Ground state of 23 particles with the Riesz repulsion 1/r² in an annulus

23 identical classical particles are confined to the flat annulus 0.5 ≤ ρ ≤ 1. Each of the 253 pairs adds v = 1/r², with r the straight-line distance. Enclose the lowest energy E₀ over all configurations.

Bounds, including the cost of any other n, are rounded outwards (lower ones down, upper ones up) after allowing for numerical error, which can move even a round value. Gaps come from the printed bounds.

The tangent in r² at r = 1.45 gives v ≥ 0.95124 − 0.22622r² (rounded outwards). All points lie in a ball of squared radius 1, so Σ_pairs r² ≤ 529, and E₀ ≥ 120. A regular 23-gon at ρ = 1 has the distances 0.272, 0.54, 0.797, 1.039, 1.262, 1.462, 1.634, 1.776, 1.885, 1.958, 1.995. Unrounded, they give v = 13.5, 3.43, 1.58, 0.926, 0.628, 0.468, 0.375, 0.317, 0.282, 0.261, 0.251, so E₀ ≤ 507.

The best of 600 numerical descents (no symmetry), with its particles grouped by ρ, and with distances and energies from the unrounded positions:
particles | ρ | azimuths φ (°) | nearest r | Σv within
6 | 0.5 | 34 94 154 214 274 334 | 0.5 | 35.000
17 | 1 | 0 21 42 64 85 106 127 148 169 191 212 233 254 275 296 318 339 | 0.366 | 204.009
Pairs between rows add 135.982. The total, verified and rounded up, gives E₀ ≤ 375.00.

Let K(x, x′) = Σ_m K_m(ρ, ρ′) cos m(φ − φ′). If each K_m is a positive semidefinite form in a few functions of ρ, then Σ_ij K, with i = j included, is a sum of squares. Subtracting it and sharing the one-body terms among the pairs gives E₀ ≥ 253 min [v − 2K(x, x′) + W(x) + W(x′)] with W = −K(x, x)/22. With functions adapted to the trial configuration above, a semidefinite program picks K at sampled positions, and the minimum is then bounded rigorously on small cells that cover all positions. Its dual, the relaxed optimum, is a pair distribution that no configuration need have. The table gives its (uncertified) particle count and mean ρ in zones cut midway between the rows above. Gaps are relative to 23a|v′(a)| = 343, with a = 0.366 the median nearest distance.
functions for m = 0, 1, … | relaxed optimum | lower bound | gap | seconds
3 2 1 1 1 | 0.2 at 0.54, 22.8 at 1 | 263 | 33% | 4.2
3 2 2 2 2 1 1 1 1 | 5.02 at 0.5, 17.98 at 1 | 345.5 | 8.6% | 5.1
4 3 3 3 3 3 2 2 2 1 1 1 1 | 6.19 at 0.5, 16.81 at 1 | 371.56 | 1.0% | 6.0
6 5 5 4 4 4 4 4 3 3 3 2 2 2 1 1 1 1 1 | 6.45 at 0.5, 16.55 at 1 | 374.15 | 0.25% | 7.4
7 6 6 6 6 6 6 6 5 5 5 5 4 4 4 3 3 2 2 2 2 1 1 1 1 1 | 6.44 at 0.5, 16.56 at 1 | 374.19 | 0.24% | 15

A harmonic costs nothing on a thin ring where its own sum vanishes. On the trial's largest row, the unrounded angles give Σ_ij cos m(φ − φ′) = 2×10⁻⁷, 0, 0, 0, 1×10⁻⁵, 0.005, 4×10⁻⁹, 0, 0, 2×10⁻⁸, 0.02, 4×10⁻⁵, 0, 0 for m = 1 to 14. Of the best kernel's gap of 0.81 (with shares from unrounded values), 62% is the trial's Σ_ij K, led by m = 0 (53%) and m = 12 (8%). Passing from sampled positions to whole cells loses 20%, and the rest is pairs above the minimum.

The number n of particles with ρ < 0.75 is 6 in the trial and 6.44 in the best kernel's relaxed optimum. Once n is fixed, pairs with two, one or no particles there can have separate minima. For n = 6 a new kernel gives 15 × 1.15822 + 102 × 1.41289 + 136 × 1.56899 ≥ 374.87. One more kernel is made for n = 0 to 5 together and one for n = 7 to 23 together (26 s in all), and each n takes the best bound from any kernel, the earlier ones included:
n | E, at least
0 to 3 | 394.30
4 | 388.70
5 | 381.51
6 | 374.87
7 | 375.08
8 | 378.14
9 to 23 | 381.18
Every ground state thus has n = 6, and any other n costs at least 0.08 more. In all, 374.87 ≤ E₀ ≤ 375.00, a gap of 0.038% against the tangent's 74%.